Raising a lower bound a few pairs of Majorana operators at a time: one O–O σ bond and one lone pair of methyl hydroperoxide with its O2–O3 bond stretched to 2.00 Å

Methyl hydroperoxide (CH₄O₂, SMILES COO, with its heavy atoms numbered from the left), with its O2–O3 bond stretched from 1.43 to 2.00 Å. We keep 4 electrons in 3 localized RHF/def2-SVP orbitals, and freeze the other 22. Filled in the mean field: 1 = p(O2), 2 = σ(O2–O3). Empty: 3 = σ*(O2–O3).

Let a_p and b_p remove an up and a down electron from orbital p, and E_pq = a_p†a_q + b_p†b_q. Then H = Σ h_pq E_pq + ½ Σ (pq|rs) (E_pq E_rs − δ_qr E_ps) is defined by these rounded integrals, with h_pq = h_qp and (pq|rs) = (qp|rs) = (rs|pq). Any others are set to zero. That can drop small repulsion integrals, apart from their mean field, which we add to h. With that and the rounding, this H is only a model of the active space. Energies are in millihartree.
h11 = −2257, h22 = −1951, h33 = −1831, h23 = −399
(11|11) = 792, (11|22) = 469, (11|33) = 526, (22|22) = 541, (22|33) = 549, (33|33) = 589
(12|12) = 18, (13|13) = 23, (23|23) = 234
(11|23) = 215, (22|23) = −11, (33|23) = 21
(12|13) = 20

Number the spin orbitals so that c_p = a_p and c_(p+3) = b_p. Take the Majorana operators x_j = c_j† + c_j and w_j = c_j† − c_j, the second without its usual factor of i, to keep everything real. They all anticommute, and x_j† = x_j, w_j† = −w_j, x_j² = 1 and w_j² = −1. The occupation of spin orbital j is (1 − x_j w_j)/2. Then H is the average of this sum and its image under the exchange of up and down, j ↔ j + 3:
−4152 + 886.5 x1w1 + 788.5 x2w2 + 189 x2w3 − 189 w2x3 + 590 x3w3 + 225.5 x1w1x2w2 + 97.5 x1w1x2w3 − 97.5 x1w1w2x3 + 251.5 x1w1x3w3 + 198 x1w1x4w4 + 234.5 x1w1x5w5 + 107.5 x1w1x5w6 − 107.5 x1w1w5x6 + 263 x1w1x6w6 + 4.5 x1w2x4w5 + 10 x1w3x4w5 − 9 x1w2w4x5 − 10 w1x3x4w5 + 5.75 x1w3x4w6 − 10 x1w3w4x5 − 11.5 x1w3w4x6 + 4.5 w1x2w4x5 + 10 w1x3w4x5 + 5.75 w1x3w4x6 + 157.5 x2w2x3w3 + 135.25 x2w2x5w5 − 5.5 x2w3x5w5 + 5.5 w2x3x5w5 + 274.5 x2w2x6w6 + 58.5 x2w3x5w6 − 117 x2w3w5x6 + 10.5 x2w3x6w6 + 58.5 w2x3w5x6 − 10.5 w2x3x6w6 + 147.25 x3w3x6w6

E₀ is the lowest energy of this finite-basis H for N↑ = 2 up and N↓ = 2 down electrons. ⟨H⟩ is linear in the moments, the expectation values of products of Majorana operators. As H is real, we can take the state to be real. Then products that are minus their own adjoint have moment zero, and so do those that change N↑ by an odd number. We also average the state over the exchange, so that images have the same moment. Minimizing ⟨H⟩ over all values of the moments that meet a chosen set of necessary conditions is a semidefinite program, and gives a lower bound (the moment or sum-of-squares hierarchy, or bootstrap).

The conditions that we impose are:
- Box bounds: every moment is within ±1.
- The square O†O has ⟨O†O⟩ ≥ 0 for every real combination O of the operators in a chosen basis, so that their moment matrix ⟨A†B⟩ is positive semidefinite. The basis can hold 1 and any product of two Majorana operators. The matrix has two blocks: mixed, for those that change N↑ by one, and same-spin, for the others. A moment enters the program when it first appears in H or in a condition, so a larger basis can bring new unknowns. So we test a candidate on the known part of its matrix, leaving out the operators whose products with it are new moments.
- Sum rules: ⟨(2N↑ − 4)P⟩ = ⟨(2N↓ − 4)P⟩ = 0 for every operator P that the basis can hold, where 2N↑ = 3 − x1w1 − x2w2 − x3w3 and 2N↓ = 3 − x4w4 − x5w5 − x6w6.

This H is small enough to diagonalize, so we do that first. To make a trial state, we take the main kets of the exact lowest state, and optimize and round their amplitudes. This trial state, which we don't normalize, gives an upper bound. Its kets give the occupations of the spin orbitals, whose creators stand in that order.
ψ = 100|110110⟩ − 39|101101⟩ + 2|101110⟩ + 2|110101⟩ − 2|011011⟩
Its energy is U ≈ −5335.406, and its correlation energy, counted from its first ket, is 92. By the gap we mean U minus the lower bound, and by a gain or loss a rise or fall of the lower bound. We also use E₀ to judge our progress and decide when to stop.

We start with these operators in the basis:
Block same-spin: 1
The bound is then −6110.

At each step we look for single operators or small groups that would rule out the current minimizer, and shortlist them, mainly by cheap estimates that use ψ. We try each candidate by solving again, and keep the one that raises the bound most per operator. Those that we show or work through are picked afterwards: the winner, and a sample that favours large gains and violations. Choices are made before rounding, and ties or very near ties are broken arbitrarily. Gains, losses and computed bounds follow from the rounded gaps, so a very small gain or loss shows as zero. Moments, matrix entries, weights and other diagnostics are each rounded from unrounded values, so they can disagree in the last digits, or show as zero when small. Numbers are computed in floating point unless they are called proved. Proved bounds are rounded outwards, and the windows between them come from the printed numbers, as do percentages. By the minimizer we mean the optimal moments, taken near their analytic centre if they aren't unique.

The dual solution is a certificate: it writes ⟨H⟩ as the bound plus nonnegative terms, such as weighted squares. A term's slack is its value in ψ, so the slacks add up to the gap and show where the bound, or ψ, falls short. In a tight certificate, an operator's square can therefore have a large weight only if the operator nearly annihilates ψ. A certificate's split into squares isn't unique, so squares that we quote in different places can come from different splits. In tables, O combines the new operators, and perhaps some already in the basis, so that its square has a negative average at the minimizer.

Step 1. The gap is 775. We try 24 candidates, and show 6.
Terms with most slack, taking at most one from each block: 40(1 + ⟨x3w3x6w6⟩) has 79; 67(1 + ⟨x1w1x5w6⟩) has 68.
The off-diagonal moments that lower the minimizer's energy most, relative to ψ, are ⟨x2w3⟩ = −1 (−0.02 in ψ; coefficient 189 in ⟨H⟩, counting every term with this moment), ⟨w2x3⟩ = 1 (0.02 in ψ; coefficient −189 in ⟨H⟩), ⟨x1w1x5w6⟩ = −1 (0.02 in ψ; coefficient 107.5 in ⟨H⟩) and ⟨x1w1w5x6⟩ = 1 (−0.02 in ψ; coefficient −107.5 in ⟨H⟩).
add | O | ⟨O†O⟩ | in ψ | gain
x1w1, x4w4, w5x6 | x1w1 + 0.6 x4w4 − 0.6 w5x6 + 1 | −3.4 | 0.74 | 277
x1w1, x5w6 | x1w1 + x5w6 + 1 | −3.0 | 1.0 | 194
x2w3, x3w3, x5w6 | x5w6 + 0.8 x2w3 − 0.8 x3w3 + 1 | −5.1 | 1.0 | 162
x2w3, x4w4, x6w6 | x2w3 + 0.6 x4w4 − 0.6 x6w6 + 1 | −3.4 | 1.2 | 194
x2w3, x5w6, x6w6 | x2w3 + 0.8 x5w6 − 0.8 x6w6 + 1 | −5.1 | 1.0 | 162
x3x6, x3w6, w3w6 | x3x6 − x3w6 + w3w6 | −3.0 | 2.1 | 99
We keep x1w1 and x5w6. To see why x1w1 and the constant go together, note that x1w1|110110⟩ = −|110110⟩. So this ket of ψ is annihilated by x1w1 + 1. Its square averages to 0.001 in ψ, against 1.0 for x1w1 alone. The new certificate has x1w1 in the square of x1w1 + 0.67 x5w6 + 1.67, with weight 73, and its cross terms with x1w1 supply 97 of the coefficient 107.5 of ⟨x1w1x5w6⟩ in ⟨H⟩.

Step 2. The gap is 581. We try 22 candidates, and show 7.
Off the diagonal, the energy is lowered most by ⟨x2w3⟩ = −1 (−0.02 in ψ; coefficient 189 in ⟨H⟩), ⟨w2x3⟩ = 1 (0.02 in ψ; coefficient −189 in ⟨H⟩), ⟨x1w1w5x6⟩ = 1 (−0.02 in ψ; coefficient −107.5 in ⟨H⟩) and ⟨x2w3w5x6⟩ = 1 (0.68 in ψ; coefficient −117 in ⟨H⟩).
The minimizer has ⟨x1w1x4w4⟩ = −1 (1.00 in ψ) and ⟨x1w1⟩ = −1. For O = x1x4 + w1x4 + w1w4,
⟨O†O⟩ = 3 + 4⟨x1w1⟩ + 2⟨x1w1x4w4⟩ = 3.00 − 4.00 − 2.00 = −3.00, against 1.0 in ψ.
Adding x1x4, w1x4 and w1w4 would constrain ⟨x1w1x4w4⟩, whose box-bound term has slack 148. They gain 82.
Other candidates:
add | O | ⟨O†O⟩ | in ψ | gain
x2w3, x4w4 | x1w1 − x2w3 + x4w4 − x5w6 | −8.0 | 4.5 | 163
w2x3, w5x6, x6w6 | w2x3 + 0.8 w5x6 + 0.8 x6w6 − 1 | −5.1 | 1.0 | 251
w2w3, x3w3 | x3w3 + 0.7 w2w3 − 0.7 | −0.82 | 0.92 | 48
x3w3, x4w4, w5x6 | x3w3 − 0.6 x4w4 + 0.6 w5x6 − 1 | −3.4 | 1.0 | 216
w5x6 | x1w1 − w5x6 + 1 | −3.0 | 1.0 | 100
x1x4, x1w4, w1w4 | x1x4 + x1w4 + w1w4 | −3.0 | 1.0 | 82
We keep w5x6.

Step 3. The gap is 481. We try 22 candidates, and show 10.
Terms with most slack: 74(1 + ⟨x1w1x4w4⟩) has 148; the square of x1w1 + 0.3 x5w6 − 0.3 w5x6 + 0.84 with weight 163 has 63; 117(1 − ⟨x2w3w5x6⟩) has 38.
(a) The minimizer has ⟨x1w1x4w4⟩ = −1 (1.00 in ψ) and ⟨x1w1⟩ = −0.82. For O = x1w1 + x4w4 + 0.9,
⟨O†O⟩ = 2.81 + 2⟨x1w1x4w4⟩ + 3.6⟨x1w1⟩ = 2.81 − 2.00 − 2.95 = −2.14, against 1.2 in ψ.
Adding x4w4 would constrain ⟨x1w1x4w4⟩, whose box-bound term has slack 148. It gains 90.
(b) For O = x1x4 + w1w4 + 0.9 x1w4,
⟨O†O⟩ = 2.81 + 2⟨x1w1x4w4⟩ + 3.6⟨x1w1⟩ = 2.81 − 2.00 − 2.95 = −2.14, against 1.2 in ψ.
Adding x1x4, x1w4 and w1w4 would constrain ⟨x1w1x4w4⟩, whose box-bound term has slack 148. They gain 65.
Gains from other candidates: x2w2 → 26; x2w2, x2w3 and x4w4 → 240; x2w2, w2x3 and x4w4 → 240; x2w2 and x4w4 → 116; x2x3 and x2w3 → 122; x2w3 → 61; x2w3 and w2w3 → 168; w2x3, x4w4 and x5w5 → 226.
We keep x4w4. The new certificate has x4w4 in the square of x1w1 + 0.54 x5w6 + 0.46 x4w4 + 1.21 + …, with weight 81, and its cross terms with x4w4 supply 40 of the coefficient 97.5 of ⟨x1w1x2w3⟩ in ⟨H⟩.

Step 4. The gap is 391. We try 23 candidates, and show 10.
(a) The minimizer has ⟨x2w3⟩ = −0.67 (−0.02 in ψ; coefficient 189 in ⟨H⟩) and ⟨x2w3x5w6⟩ = −1. For O = x2w3 + x5w6 + 0.9,
⟨O†O⟩ = 2.81 + 2⟨x2w3x5w6⟩ + 3.6⟨x2w3⟩ = 2.81 − 2.00 − 2.41 = −1.60, against 1.4 in ψ.
Adding x2w3 would constrain ⟨x2w3w5x6⟩ and ⟨x2w3x5w6⟩, whose box-bound terms have slack 38 + 19 = 57. It gains 119.
(b) The minimizer has ⟨x2w2x5w5⟩ = −0.56 (1.00 in ψ) and ⟨x2w2⟩ = −1 (−0.74 in ψ). For O = w2w5 + 0.9 x2w5 + 0.9 w2x5,
⟨O†O⟩ = 2.62 + 3.6⟨x2w2⟩ + 1.62⟨x2w2x5w5⟩ = 2.62 − 3.60 − 0.91 = −1.89, against 1.6 in ψ.
Adding x2w5, w2x5 and w2w5 would constrain ⟨x2w2⟩, whose box-bound term has slack 30. They gain 12.
Gains from other candidates: x2w2 → 26; x2w2 and x6w6 → 63; x2w3, w2x3 and x5x6 → 256; x2w3, w2x3 and w5w6 → 256; w2x3 → 119; x3w3 → 26; x3w3, x5w5 and x6w6 → 63; x5w5 → 24.
We keep x2w3.

Step 5. The gap is 272.4. We try 23 candidates, and show 8.
Terms with most slack: the square of x2w3 + 0.74 x1w1 − 0.72 w5x6 + 1.15 + … with weight 82 has 59; 114(1 + ⟨x2w2⟩) has 30; 114(1 + ⟨x1w1x3w3⟩) has 30.
(a) The minimizer has ⟨x2w2⟩ = −1 (−0.74 in ψ) and ⟨x2w3w5x6⟩ = 0.92 (0.68 in ψ; coefficient −117 in ⟨H⟩). For O = w5x6 − 0.7 x2w3 + 0.7 x5x6,
⟨O†O⟩ = 1.98 − 1.4⟨x2w3w5x6⟩ + 1.4⟨x2w2⟩ = 1.98 − 1.29 − 1.40 = −0.71, against 0.004 in ψ.
Adding x5x6 would constrain ⟨x2w2⟩, whose box-bound term has slack 30. It gains 106.5.
(b) The minimizer has ⟨x2w3x5w5⟩ = 0.99 (0.05 in ψ; coefficient −5.5 in ⟨H⟩), ⟨x1w1x2w3⟩ = 0.04, ⟨x1w1x5w5⟩ = 1 and ⟨x1w1w5x6⟩ = 0.11. For O = x2w3 − x5w5 + 0.6 x1w1 − 0.6 w5x6,
⟨O†O⟩ = 2.72 − 2⟨x2w3x5w5⟩ + 1.2⟨x1w1x2w3⟩ − 1.2⟨x2w3w5x6⟩ − 1.2⟨x1w1x5w5⟩ − 0.72⟨x1w1w5x6⟩ = 2.72 − 1.98 + 0.05 − 1.10 − 1.20 − 0.08 = −1.59, against 1.0 in ψ.
Adding x5w5 would constrain ⟨x2w2⟩ and ⟨x1w1x5w5⟩, whose box-bound terms have slack 30 + 6 = 36. It gains 17.4.
Gains from other candidates: x2w2 → 31.7; x2w2, w2x3 and x5w5 → 49.4; x2w2, x3w3 and x5x6 → 137.7; w2w3 → 104.4; x3w3 → 31.7; x2w5, w2x5 and w2w5 → 14.1.
We keep x5x6. Note that x5x6|110110⟩ = −w5x6|110110⟩. So this ket of ψ is annihilated by x5x6 + w5x6. Its square averages to 0.53 in ψ, against 1.0 for x5x6 alone. The new certificate has x5x6 in the square of x5x6 + 0.95 w5x6 − 0.77 x2w3 − 1 + …, with weight 81.

Step 6. The gap is 165.9. We try 23 candidates, and show 7.
Terms with most slack: 59(1 + ⟨w2x3w5x6⟩) has 19; 8.0(1 + ⟨x3w3x6w6⟩) has 16; 16(1 − ⟨x2w3x5w5⟩) has 15.
(a) The minimizer has ⟨x2w2x5w5⟩ = −0.88 (1.00 in ψ) and ⟨x2w2⟩ = −0.83. For O = x2w2 + x5w5 + 1,
⟨O†O⟩ = 3 + 2⟨x2w2x5w5⟩ + 4⟨x2w2⟩ = 3.00 − 1.76 − 3.32 = −2.08, against 2.1 in ψ.
Adding x2w2 and x5w5 would constrain ⟨x2w3x5w5⟩, ⟨w2x3x5w5⟩ and ⟨x1w1x5w5⟩, whose box-bound terms have slack 15 + 15 + 6 = 36. They gain 38.6, and separately they gain 31.2 and 22.7.
(b) The minimizer has ⟨w2x3x6w6⟩ = 0.83 (0.05 in ψ; coefficient −10.5 in ⟨H⟩), ⟨x1w1x3w3⟩ = −0.83 and ⟨x1w1w5x6⟩ = 0.02. For O = x3w3 − w5x6 + 0.6 x1w1 − 0.6 x5x6,
⟨O†O⟩ = 2.72 − 2⟨w2x3x6w6⟩ + 1.2⟨x1w1x3w3⟩ − 1.2⟨x1w1w5x6⟩ + 1.2⟨x2w2⟩ = 2.72 − 1.66 − 1.00 − 0.02 − 1.00 = −0.96, against 0.88 in ψ.
Adding x3w3 gains 31.2.
Gains from other candidates: x2w2 → 31.2; x2w2, w2x3 and x6w6 → 72.9; w2x3 and x6w6 → 65.7; w2w3 → 9.2; x1w4, w2x5 and w2x6 → 5.5.
We keep w2x3 and x6w6. The new certificate has w2x3 in the square of x5x6 + 0.9 w5x6 + 0.45 w2x3 − 0.99 + …, with weight 73, and its cross terms with w2x3 supply all of the coefficient 58.5 of ⟨w2x3w5x6⟩ in ⟨H⟩.

Step 7. The gap is 100.2. We try 22 candidates, and show 10.
(a) The minimizer has ⟨x1w2w4x5⟩ = 1 (−0.01 in ψ; coefficient −9 in ⟨H⟩), ⟨w1x3w4x5⟩ = −1 (0.00 in ψ; coefficient 10 in ⟨H⟩) and ⟨x1w1w2x3⟩ = −0.05. For O = w1x2 − 0.7 x4w5 + 0.7 w4x6,
⟨O†O⟩ = 1.98 − 1.4⟨x1w2w4x5⟩ + 1.4⟨w1x3w4x5⟩ + 0.98⟨x1w1w2x3⟩ = 1.98 − 1.40 − 1.40 − 0.05 = −0.87, against 2.0 in ψ.
Adding w1x2, x4w5 and w4x6 would bring in 6 new moments, and constrain ⟨w1x3w4x5⟩ and ⟨x1w2w4x5⟩, whose box-bound terms have slack 10 + 9 = 19. They gain 5.8, though none of them helps alone.
(b) The minimizer has ⟨x2w2x6w6⟩ = 0.78 (−1.00 in ψ), ⟨x1w1x3w3⟩ = −0.76 and ⟨x1w1x5w5⟩ = 0.77. For O = x2w2 − x4w4 − x6w6,
⟨O†O⟩ = 3 − 2⟨x1w1x5w5⟩ − 2⟨x2w2x6w6⟩ + 2⟨x1w1x3w3⟩ = 3.00 − 1.54 − 1.56 − 1.52 = −1.62, against 2.1 in ψ.
Adding x2w2 gains 7.2.
Gains from other candidates: x1w2, w1x2 and x4w6 → 11.0; x1w2, w1x3 and x4w6 → 6.6; x1w3, w1x2 and x4w5 → 5.8; x2x3 → 0.5; w2w3 → 2.2; x3w3 → 7.2; x3x6, x3w6 and w3x6 → 5.3; x3w6, w3x6 and w3w6 → 5.3.
We keep x2w2. Note that x2w2|110110⟩ = x4w4|110110⟩. So this ket of ψ is annihilated by x2w2 − x4w4. Its square averages to 0.53 in ψ, against 1.0 for x2w2 alone. The new certificate has x2w2 in the square of x5x6 − 0.99 x4w4 + 0.89 w5x6 + 0.76 x2w2 − 0.46 x5w6 + …, with weight 6.3, and its cross terms with x2w2 supply −4.5 of the coefficient −5.5 of ⟨x2w3x5w5⟩ in ⟨H⟩.

Step 8. The gap is 93.0. We try 22 candidates, and show 5.
Off the diagonal, the energy is lowered most by ⟨x2w3⟩ = −0.09 (−0.02 in ψ; coefficient 189 in ⟨H⟩), ⟨w2x3⟩ = 0.09 (0.02 in ψ; coefficient −189 in ⟨H⟩), ⟨x1w3w4x6⟩ = 1 (0.03 in ψ; coefficient −11.5 in ⟨H⟩) and ⟨x1w3x4w5⟩ = −1 (0.00 in ψ; coefficient 10 in ⟨H⟩).
Gains from some candidates: x1w2, w1x2 and w4x6 → 10.1; w1x3, x4w5 and w4x5 → 10.1; w2w3 → 4.3; w5w6 → 4.3; x1w4, w3x5 and w3x6 → 6.3.
A larger group can help where its members can't. So when progress is slow, we may also add many of a block's operators at once, and repeatedly drop those that the certificate needs least. Of the groups along the way that are small enough for one step (never over 14) and keep over 15% of the gain that the pruning starts with, we take the one that gains most per operator. Blocks that lack fewer than four operators are left out. A dash means that the operators added gain too little to be worth pruning, or that pruning left no such group.
block | missing operators | gain from all | group left by pruning | its gain | per operator
same-spin | 21 | 69.9 | x1w2, x1w3, w1x2, w2w3, x3w3, x4w5, x4x6, x4w6, w4x5, w4x6, x5w5 | 65.8 | 6.0
mixed | 36 | 93.0 | x1x4, x1w4, w1x4, w1w4, x2x5, x2w6, w2x5, w2x6, w2w6, x3x5, x3w5, x3x6, w3w6 | 74.9 | 5.8
We keep x1w2, x1w3, w1x2, w2w3, x3w3, x4w5, x4x6, x4w6, w4x5, w4x6 and x5w5.

Step 9. The gap is 27.19. We try 22 candidates.
Terms with most slack: the square of w4x6 + 0.98 x4x6 − 0.83 x1w3 − 0.71 x1w2 + … with weight 7.0 has 9; 5.8(1 + ⟨w1x3w4x6⟩) has 6.
Off the diagonal, the energy is lowered most by ⟨x2w3⟩ = −0.08 (−0.02 in ψ; coefficient 189 in ⟨H⟩), ⟨w2x3⟩ = 0.08 (0.02 in ψ; coefficient −189 in ⟨H⟩), ⟨w1x3w4x6⟩ = −1 (−0.03 in ψ; coefficient 5.75 in ⟨H⟩) and ⟨x1w3x4w6⟩ = −0.87 (−0.03 in ψ; coefficient 5.75 in ⟨H⟩).
As a check, we then solve for each operator not yet in block same-spin, with these gains: x1x2 → 0.01; x1x3 → 0.02; w1w2 → 0.00; w1x3 → 3.46; w1w3 → 0.42; x2x3 → 0.00; x4x5 → 0.01; w4w5 → 0.01; w4w6 → 0.33; w5w6 → 0.00.
The best of these is also the best of our candidates. We keep w1x3.

Step 10. The gap is 23.73. We try 14 candidates, and show 5.
Gains from some candidates: w1w3 → 0.62; x4x5 and w4w5 → 0.01; w4w6 → 0.62; x1x4, x1w4 and w3w6 → 0.04; w2x5, x3w6 and w3x6 → 1.32.
We again try pruning whole blocks.
block | missing operators | gain from all | group left by pruning | its gain | per operator
same-spin | 9 | 0.62 | – | – | –
mixed | 36 | 23.72 | x1x4, x1w4, w1x4, w1w4, x2x5, x2w5, x2x6, x2w6, w2x5, w2w5, x3x6, w3x5, w3w5, w3w6 | 20.08 | 1.43
We keep x1x4, x1w4, w1x4, w1w4, x2x5, x2w5, x2x6, x2w6, w2x5, w2w5, x3x6, w3x5, w3w5 and w3w6.

With 35 operators added, the bound is −5339.06 and the gap is 3.65. We stop here to keep the program small.

Gains from completing one block: same-spin → 3.44; mixed → 3.64.
Putting every allowed operator into the basis would leave a gap of 0.014.

The sum-of-squares certificate for the conditions that we chose, rounded to rational numbers and verified in exact arithmetic, proves E₀ ≥ −5339.06. These are some of its main squares:
weight | operator | slack
68 | x2w3 + 0.69 w2w3 − 0.63 w5x6 − 0.57 x2w2 + … | 0.44
33 | w2w5 − 0.7 w3w5 + 0.59 x3x6 − 0.57 w3x5 + … | 0.37
19 | x1x4 + 0.92 x1w4 + 0.63 w1x4 + 0.56 w1w4 + … | 0.18
16 | w4x6 + 0.83 x4x6 − 0.35 x1w3 − 0.31 x1w2 + … | 2.52
15 | x5x6 + 0.97 w5x6 + 0.6 x2w2 + 0.54 w2w3 + … | 0.04
13 | w1w4 + 0.66 w1x4 − 0.39 w3x5 + 0.34 x1w4 + … | 0.06
Note that x2w3|110110⟩ = −w2w3|110110⟩. So this ket of ψ is annihilated by x2w3 + w2w3. Its square averages to 0.53 in ψ, against 1.0 for x2w3 alone.

With the trial state, we have proved −5339.06 ≤ E₀ ≤ −5335.40, a window of 3.66, or 4.0% of ψ's correlation energy. Our earlier diagonalization gave E₀ ≈ −5335.42, so the lower bound is off by 3.64 and the upper by 0.02.